Density-matrix conditions for a 12-site piece of the triangular lattice in the attractive Hubbard model

The sites, with one orbital each, lie on a triangular grid:

   1
 2   3   4           5
       6   7   8   9
            10  11
              12

The 18 nearest-neighbour bonds are 1–2–3–4, 6–7–8–9, 10–11–12, 1–3, 3–6, 4–6, 4–7, 5–9, 7–10, 8–10, 8–11, 9–11 and 10–12. The Hamiltonian is H = −t Σ hᵢⱼ + Σ εᵢnᵢ + U Σ nᵢ↑nᵢ↓, where hᵢⱼ = Σσ (c†ᵢσ cⱼσ + h.c.) hops along a bond. Here t = 1 and U = −4, so energies are in units of t. The site energy εᵢ is 3 on site 11, and 0 elsewhere.

We bound E₀, the lowest energy of this finite lattice model with 11 electrons and any spin, by minimizing ⟨H⟩ under conditions that every two-electron density matrix obeys. The dual solutions are verified in interval arithmetic.

Bounds are rounded outwards (lower ones down, upper ones up, after a tiny safety margin that can shift even round values). Gaps, gains and their percentages come from the printed numbers.

The one-electron levels are −3.185, −2.501, −1.436, −1.025, −0.193, 0.535, 1 (twice), 1.238, 1.721, 2.033 and 3.813, so 11 free electrons leave an open shell, with one in the orbital at 0.535. The best determinant found gives E₀ ≤ −28.055 and a Lanczos vector of spin 1/2 over 731,808 determinants gives E₀ ≤ −29.660, a correlation energy of 1.605.

Averaged over spin rotations and the four permutations of the sites that preserve H, the one- and two-electron density matrices have 2967 distinct entries, which fix ⟨H⟩ and are tied by ⟨Σnᵢ⟩ = 11 and ⟨c†c(Σnᵢ − 11)⟩ = 0. Condition D asks for ⟨A†A⟩ ≥ 0 for every combination A of products cc, which gives blocks of 78 singlet and 66 triplet pairs. Alone, it lets all 55 electron pairs take the ground state of two electrons with the one-body terms divided by 10. That energy is at least −4.0350 for a singlet and −0.5686 for a triplet, so E₀ ≥ 55×(−4.0350) = −221.9250. This puts 3.51 electrons in one orbital.

Q does the same for c†c†, and G for c†c less a constant, with 144 charge and 144 spin operators. T1 and T2 ask for ⟨A†A + AA†⟩ ≥ 0 with A made of ccc or of c†cc, in which three-electron terms cancel. Here their terms lie on at most two sites or on one of the 28 connected triples. Symmetry splits the blocks further.

conditions | largest block | seconds | E₀ ≥ | gap/correlation energy
DQ | 57 | 10 | −220.097 | 11865%
DG | 102 | 12 | −31.088 | 89%
DQG | 102 | 14 | −30.789 | 70%
DQG + T1 | 133 | 14 | −30.748 | 68%
DQG + T2 terms within a bond | 102 | 16 | −30.787 | 70%
DQG + T2 terms on any two sites | 286 | 22 | −30.626 | 60%
DQG + T1 + T2 | 409 | 52 | −30.511 | 53%

The optima found violate the missing conditions by these lowest eigenvalues, for A with a unit vector of coefficients over distinct products of spin orbitals.

optimum | Q (singlet, triplet) | G (charge, spin) | T1 (spin ½, 3/2) | T2 (spin ½, 3/2)
D | −1.9, −1.7 | −12, −16 | −2.6, −2.5 | −16, −16
DQ | imposed | −4.5, −4.5 | −0.50, −0.50 | −4.5, −4.5
DG | −0.11, −0.051 | imposed | −0.071, −0.029 | −0.10, −0.041
DQG | imposed | imposed | −0.030, −0.017 | −0.037, −0.022
DQG + T1 | imposed | imposed | imposed | −0.034, −0.019

A most violated T2 operator at the DQG optimum has 2%, 78% and 20% of its weight on one, two and three sites. Of the 0.278 that T1 and T2 gain together, T1 alone brings 15% and T2 within bonds 1%. Taking one block out of DQG lowers its unrounded bound by 189.302 for G's spin block, 0.174 for Q's singlets, 0.054 for G's charge block, 0.041 for D's singlets, 0.002 for D's triplets and 0.002 for Q's triplets. Some of the uncertified optimal moments compare with the symmetry-averaged trial state's as follows.

moment | DQ | DQG | all five | trial state
⟨n₁⟩ | 1.000 | 0.841 | 0.841 | 0.794
⟨n₃⟩ | 0.998 | 0.812 | 0.758 | 0.773
⟨n₄⟩ | 0.999 | 0.753 | 0.763 | 0.687
⟨n₅⟩ | 1.000 | 1.372 | 1.405 | 1.679
⟨n₇⟩ | 0.998 | 0.919 | 0.877 | 0.953
⟨n₁↑n₁↓⟩ | 4.999 | 0.322 | 0.317 | 0.279
⟨n₃↑n₃↓⟩ | 4.992 | 0.291 | 0.242 | 0.227
⟨n₄↑n₄↓⟩ | 4.996 | 0.263 | 0.263 | 0.204
⟨n₅↑n₅↓⟩ | 5.000 | 0.636 | 0.650 | 0.763
⟨n₇↑n₇↓⟩ | 4.989 | 0.348 | 0.307 | 0.295
⟨h₁₂⟩ | −0.0004 | 1.185 | 1.179 | 1.254
⟨h₁₃⟩ | 0.001 | 0.825 | 0.857 | 0.860
⟨h₃₄⟩ | 0.002 | 0.745 | 0.742 | 0.752
⟨h₄₆⟩ | −0.002 | 1.132 | 1.124 | 1.174
⟨h₄₇⟩ | 0.003 | 0.694 | 0.716 | 0.755
⟨S₁·S₂⟩ | 0.000 | −0.080 | −0.082 | −0.091
⟨S₁·S₃⟩ | 0.000 | −0.045 | −0.053 | −0.052
⟨S₃·S₄⟩ | 0.000 | −0.035 | −0.041 | −0.040
⟨S₄·S₆⟩ | 0.000 | −0.074 | −0.076 | −0.082
natural occupation 5 | 1.000 | 1.689 | 1.673 | 1.782
natural occupation 6 | 1.000 | 0.934 | 0.921 | 0.985
natural occupation 7 | 1.000 | 0.248 | 0.252 | 0.174

As the electron number N varies, the first three rungs give these lower bounds.

N | best determinant | trial spin | E₀ ≤ | DQ | DG | DQG | last gap/correlation energy
7 | −20.168 | 1/2 | −21.374 | −85.776 | −22.341 | −22.290 | 76%
8 | −22.898 | 0 | −24.511 | −113.640 | −24.853 | −24.785 | 17%
9 | −24.392 | 1/2 | −25.920 | −145.487 | −27.108 | −26.987 | 70%
10 | −26.919 | 0 | −28.659 | −181.110 | −29.186 | −29.033 | 21%
11 | −28.055 | 1/2 | −29.660 | −220.097 | −31.088 | −30.789 | 70%
12 | −30.353 | 0 | −32.031 | −261.001 | −32.784 | −32.432 | 24%
13 | −31.423 | 1/2 | −32.731 | −222.267 | −34.357 | −33.959 | 94%